Boundary terms in a cluster bound for the attractive Hubbard model on the square lattice of coupled ladders at n = 1/2

Spin-½ electrons move on an infinite two-dimensional lattice with sites A and B in each cell. Each cell's bonds, with the far end's cell offset in brackets, are of three types:
  α (in ladders): A–B, with t = 1
  β (in ladders): A–A(0,1), B–B(0,1), with t = 1
  γ (between ladders): B–A(1,0), with t = 0.5
Each site has four bonds.

  H = −Σ_bonds t T_ij + Σ_sites U d_i,

with T_ij = Σ_σ (c†_iσ c_jσ + h.c.), n_i = n_i↑ + n_i↓ and d_i = n_i↑ n_i↓. Here U = −8. There are n = 1/2 electrons per site, or 1 per cell, and e is the ground-state energy per site.

Take the cluster A00 B00 B01 A10, with sites numbered 1 to 4 in that order. Sites are named by position, so B10 is site B of cell (1,0). Which equalities between the means of equivalent operators raise its lower bound on e most, starting from equal weights?

Bounds are rounded outwards (lower ones down, upper ones up). Gaps and percentages come from the printed numbers.

Averaging a ground state over the lattice's symmetries keeps its energy and gives equivalent terms equal means. All sites are equivalent. So if a cluster operator h has the same total coefficient, for each type of term, as one cell of H − μ Σ n_i, then 2e − μ = ⟨h⟩, which is at least the lowest level λ of h over all sectors of particle number and Sᶻ. Each bound has its own best μ, and a cluster's means refer to a mixture of the lowest states of h with the right density. The cluster has the bonds α 12, β 23, γ 24. Equal weights give
  h = −T_12 − 2 T_23 − 0.5 T_24 − 4(d_1 + d_2 + d_3 + d_4) − μ[0.5(n_1 + n_2 + n_3 + n_4)],
and e ≥ −3.3880 at μ ≈ −4.00. The largest sector has 36 states. Some of the means that should agree are (uncertified)
  d_1 0.010, d_2 0.404, d_3 0.263, d_4 0.001;
  n_1 0.075, n_2 1.108, n_3 0.802, n_4 0.014.

Upper bounds come from trial states. Uncorrelated sites, filled at random so as to minimize just the on-site terms, have energy −2. A BCS state (on-site pair amplitudes up to 0.39) gives e ≤ −2.2941. Separate strips holding 7/8 of the bonds, in matrix-product states of bond dimension 120, give e ≤ −2.3189. A gap is the distance from a lower bound to −2.3189, relative to the energy −2 + 2.3189 = 0.3189 gained over the uncorrelated sites.

If operators F and G are equivalent in the lattice, a multiple of F − G may be added to h, and the best one forces ⟨F⟩ = ⟨G⟩. We write X_ij = Σ_σ (c†_iσ c_jσ + h.c.) n_i,−σ. For the five types of operator whose means disagree most, among simple ones on up to three orbitals, imposing just the most violated relation gives
  n_2 − n_4, with mean 1.094: e ≥ −3.0112;
  d_2 − d_4, with mean 0.403: e ≥ −3.1154;
  X_21 − X_12, with mean 0.295: e ≥ −3.2858;
  X_23 − X_32, with mean 0.175: e ≥ −3.3783;
  X_24 − X_42, with mean 0.159: e ≥ −3.3634.
Each step below makes such trials and keeps the best, reoptimizing all coefficients. An arrow is a translation, and ~ another symmetry.
step | F | G | their sites | ⟨F⟩, ⟨G⟩ before | both after | lower bound | its rise as a share of the starting gap
1 | n_2 | n_4 | B00 ~ A10 | 1.108, 0.014 | 0.521 | −3.0112 | 35%
2 | n_3 | n_1 | B01 ~ A00 | 0.908, 0.051 | 0.417 | −2.8902 | 11%
3 | d_4 | d_3 | A10 ~ B01 | 0.273, 0.133 | 0.207 | −2.8663 | 2.2%
4 | d_1 | d_2 | A00 ~ B00 | 0.237, 0.127 | 0.166 | −2.7520 | 11%
5 | d_4 | d_2 | A10 ~ B00 | 0.195, 0.166 | 0.181 | −2.7301 | 2.0%
6 | n_4 | n_3 | A10 ~ B01 | 0.527, 0.473 | 0.500 | −2.7032 | 2.5%

At step 4 the largest mismatch, 0.110 between n_3 and n_4, would have gained 0.0581, against 0.1143 for the one kept. Every step only shifts weight between terms that h already had. Rounded to three decimals, the final certificate, at μ = −5.289, adds to h
  4.513(n_2 − n_4) + 1.646(n_3 − n_1) − 0.743(d_4 − d_3) + 2.578(d_1 − d_2) + 5.043(d_4 − d_2) + 1.803(n_4 − n_3).
With 0, 1, 2, … electrons the lowest levels are about 0.00, −0.117, −0.117, −0.117, 0.11, 0.57, 0.80, 4.63, 5.16. The proved minimum gives e ≥ [−0.1174 − 5.289]/2 = −2.7032.

Optimizing the weights of H's terms imposes 6 relations and gives −2.7032. Whole families add to that:
family | more relations | lower bound | share of that gap closed
+ n_i d_j | 5 | −2.7028 | 0.1%
+ the families on up to two orbitals together | 10 | −2.7028 | 0.1%
The single family's largest mismatch at the optimized weights is n_4 d_3 0.002 against n_3 d_4 0.00006.
The family X_ij, with five relations, gains next to nothing alone and has no row. The last row took 0.2 s from a warm start, and the six chosen relations reach 99.9% of its gain over their starting point.

The gap 0.3839 of the best bound splits among the terms of H by the difference of their uncertified means:
term | coefficient per site | mean in the bound | in the best trial state | part of the gap
d_i | −8 | 0.1768 | 0.2137 | −0.295
T_ij on α bonds | −0.5 | 0.6770 | 0.4408 | 0.118
T_ij on β bonds | −1 | 0.7913 | 0.3688 | 0.423
T_ij on γ bonds | −0.25 | 0.6329 | 0.0804 | 0.138

Result: −2.7028 ≤ e ≤ −2.3189, a gap of 120%. The lower bound comes from adding the family n_i d_j, by a separate certificate that is not shown. The best mean-field energy found, −2.2941, is too high by 0.0248 to 0.4087.